Classical Heisenberg spins on the stuffed kagome lattice, with J₁, J₁′, J₂ and J₃′

The infinite stuffed kagome lattice consists of the integer points (x, y), of type A where x and y are both even and B elsewhere, with metric R² = x² + xy + y². Each site has a classical unit vector S in three dimensions, and H = Σ J Sᵢ·Sⱼ, counting each pair once, with couplings labelled by symmetry class.

class | R² | example | pairs per site
1 | 1 | (0,0) to (1,0), A–B | 3/2
1′ | 1 | (1,0) to (0,1), B–B | 3/2
2 | 3 | (0,0) to (1,1), A–B | 3/2
3′ | 4 | (0,0) to (2,0), A–A | 3/4

Bound the ground-state energy per site, E₀, for (J₁, J₁′, J₂, J₃′) = (20, 16, −3, −1), (8, 6, −3, −8), (−12, 3, 4, −2) and (−6, 2, 2, −3).

Decimal bounds are rounded outwards (lower ones down, upper ones up). Gaps come from the printed bounds.

The Luttinger–Tisza method relaxes |S| = 1 on every site to ⟨|S|²⟩ = 1 on average. The energy is then a quadratic form in Fourier modes, so E₀ ≥ min λ(k), where λ is the lowest eigenvalue of Λ = ½ Σ J e^(ik·r), summed over the separations r from one sublattice to another. Here k·r = ux + vy, and the sublattices are those of (0,0), (0,1), (1,0) and (1,1). The nonzero upper entries are
Λ₁₁ = J₃′(cos 2u + cos(2u−2v) + cos 2v)
Λ₁₂ = J₁ cos v + J₂ cos(2u−v)
Λ₁₃ = J₁ cos u + J₂ cos(u−2v)
Λ₁₄ = J₁ cos(u−v) + J₂ cos(u+v)
Λ₂₃ = J₁′ cos(u−v)
Λ₂₄ = J₁′ cos u
Λ₃₄ = J₁′ cos v

Symmetric points of the zone, with some exact eigenvalues, are:
k₁ = (0°, 0°): −J₁′ (×2), and two more
k₂ = (90°, 0°): −J₁′, J₁′, and two more
k₃ = (−60°, 60°): J₁′/2 (×2), and two more

For (20, 16, −3, −1), in terms of each class's mean C = ⟨Sᵢ·Sⱼ⟩, the energy per site is E = 30C₁ + 24C₁′ − (9/2)C₂ − (3/4)C₃′ ≥ −237/4. A squared sum of the spins a, b, c, … of a cluster is never negative, and averaging it over the cluster's symmetry images constrains these means. Brackets give the classes of its pairs. Elaborate squares can do better than simple ones, but are listed only where they match the best bound from λ.
On the equilateral triangle a (1,0), b (0,1), c (1,1) [all pairs in class 1′], ⟨|a + b + c|²⟩ = 3 + 6C₁′, so L₁ = 1 + 2C₁′ ≥ 0.
On the equilateral triangle a (0,0), b (1,0), c (0,1) [ab, ac in class 1; bc in 1′], L₂ = ⟨|a + b + c|²⟩ = 3 + 4C₁ + 2C₁′ ≥ 0.
On a (0,0), b (2,0), c (0,1), d (1,1) [ac, bd in 1; cd in 1′; ad, bc in 2; ab in 3′], ⟨|a − b + c − d|²⟩ = 4 + 4C₁ − 2C₁′ − 4C₂ − 2C₃′, so L₃ = 2 + 2C₁ − C₁′ − 2C₂ − C₃′ ≥ 0. So E + 249/8 = (21/4)L₁ + (57/8)L₂ + (3/4)L₃ + 3(1 − C₂) ≥ 0.
In floating point, λ = −19.7527, −22.5054, −31.4070 at the symmetric points. The least found is −31.4070, at k₃. That is weaker than the bound so far. The eigenvector at (60°, −60°) would need |S|² = (1.276, 0.908, 0.908, 0.908) on the sublattices.
Lyons and Kaplan fix ⟨|S|²⟩ on each type of site, so a shift of Λ’s diagonal that sums to zero costs unit spins nothing. Adding 51/8 on A and −17/8 on B lifts the least λ to −249/8, at k₃.
Coplanar spins at azimuth k·r + φ on the site at r (one φ for each sublattice), with k = (60°, −60°), φ = (0°, 180°, 180°, 0°), all at polar angle 90° (as whenever none is given), have C = (−1/2, −1/2, 1, −1/2) and E = −249/8. So E₀ = −249/8. Relative to the size of the upper bound, the gaps were 90% (bonds) and 0 (squares).

For (8, 6, −3, −8), E = 12C₁ + 9C₁′ − (9/2)C₂ − 6C₃′ ≥ −63/2.
On a (0,0), b (1,0), c (2,0), d (0,2) [ab, bc in 1; bd in 2; ac, ad, cd in 3′], L₄ = ⟨|a + b + c − 2d|²⟩ = 7 + 4C₁ − 4C₂ − 6C₃′ ≥ 0. So E + 63/4 = (45/16)L₁ + (15/8)L₂ + (3/8)L₃ + (15/16)L₄ ≥ 0.
Here λ = −25.9750, −7.7047, −12.0997 at the symmetric points. The least found is −25.9750, at k₁. That is weaker than the bound so far. The eigenvector at (0°, 0°) would need |S|² = (3.802, 0.066, 0.066, 0.066) on the sublattices.
Adding 1329/100 on A and −443/100 on B lifts the least λ to −14.1613, at k₁. A grid of N steps along each reciprocal period misses at most B(2π/N)²/8, where B sums bounds on Λ's second derivatives in those phases. With B = 49, the grid N = 8192 (refined only where needed, in interval arithmetic) has the least λ = −14.16125, and so proves E₀ ≥ −14.1613.
Coplanar spins with k = (−60°, 60°), φ = (0°, 180°, 180°, 0°) have C = (−1/2, −1/2, 1, −1/2) and E = −12. Noncoplanar spins with k = (60°, −60°), φ = (0°, 180°, 180°, 0°) and polar angles (31.5°, 101.3°, 101.3°, 101.3°) have C = (−0.423256, −0.442408, 0.345298, 0.590493) and E ≤ −14.1575. So −14.1613 ≤ E₀ ≤ −14.1575. The gaps were 122% (bonds), 11% (squares) and 0.027% (Lyons–Kaplan).

For (−12, 3, 4, −2), E = −18C₁ + (9/2)C₁′ + 6C₂ − (3/2)C₃′ ≥ −30.
On (0,0), (2,0), (0,2) [all pairs in class 3′], ⟨|a + b + c|²⟩ = 3 + 6C₃′, so L₅ = 1 + 2C₃′ ≥ 0.
On the sites of L₂, L₆ = ⟨|b + c − a|²⟩ = 3 − 4C₁ + 2C₁′ ≥ 0.
On the sites of L₃, ⟨|a − b − c + d|²⟩ = 4 − 4C₁ − 2C₁′ + 4C₂ − 2C₃′, so L₇ = 2 − 2C₁ − C₁′ + 2C₂ − C₃′ ≥ 0. So E + 33/2 = (3/4)L₁ + (3/4)L₅ + 3L₆ + 3L₇ ≥ 0.
Here λ = −15.0997, −15.0312, −17.5784 at the symmetric points. The least found is −17.5784, at k₃. That is weaker than the bound so far. The eigenvector at (60°, −60°) would need |S|² = (1.66, 0.78, 0.78, 0.78) on the sublattices.
Adding 21/2 on A and −7/2 on B lifts the least λ to −33/2, at k₃.
Coplanar spins with k = (60°, −60°), φ = (0°, 0°, 0°, 180°) have C = (1/2, −1/2, −1, −1/2) and E = −33/2. So E₀ = −33/2. The gaps were 82% (bonds) and 0 (squares).

For (−6, 2, 2, −3), E = −9C₁ + 3C₁′ + 3C₂ − (9/4)C₃′ ≥ −69/4.
On the sites of L₄, L₈ = ⟨|b + 2d − a − c|²⟩ = 7 − 4C₁ + 4C₂ − 6C₃′ ≥ 0. So E + 69/8 = (9/16)L₁ + (3/2)L₆ + (9/8)L₇ + (3/16)L₈ ≥ 0.
Here λ = −12, −6.6394, −8 at the symmetric points. The least found is −12, at k₁. That is weaker than the bound so far. The eigenvector at (0°, 0°) would need |S|² = (3.37, 0.21, 0.21, 0.21) on the sublattices.
Adding 573/100 on A and −191/100 on B lifts the least λ to −8.0197, at k₃. With B = 24, the grid N = 8192 has the least λ = −8.01966, and so proves E₀ ≥ −8.0197.
Coplanar spins with k = (60°, −60°), φ = (0°, 0°, 0°, 180°) have C = (1/2, −1/2, −1, −1/2) and E = −63/8. Noncoplanar spins with k = (60°, −60°), φ = (180°, 180°, 180°, 0°) and polar angles (127°, 103.8°, 103.8°, 103.8°) have C = (0.531344, −0.414653, −0.632029, 0.043272) and E ≤ −8.0195. So −8.0197 ≤ E₀ ≤ −8.0195. The gaps were 115% (bonds), 7.6% (squares) and 0.0025% (Lyons–Kaplan, at the level of rounding).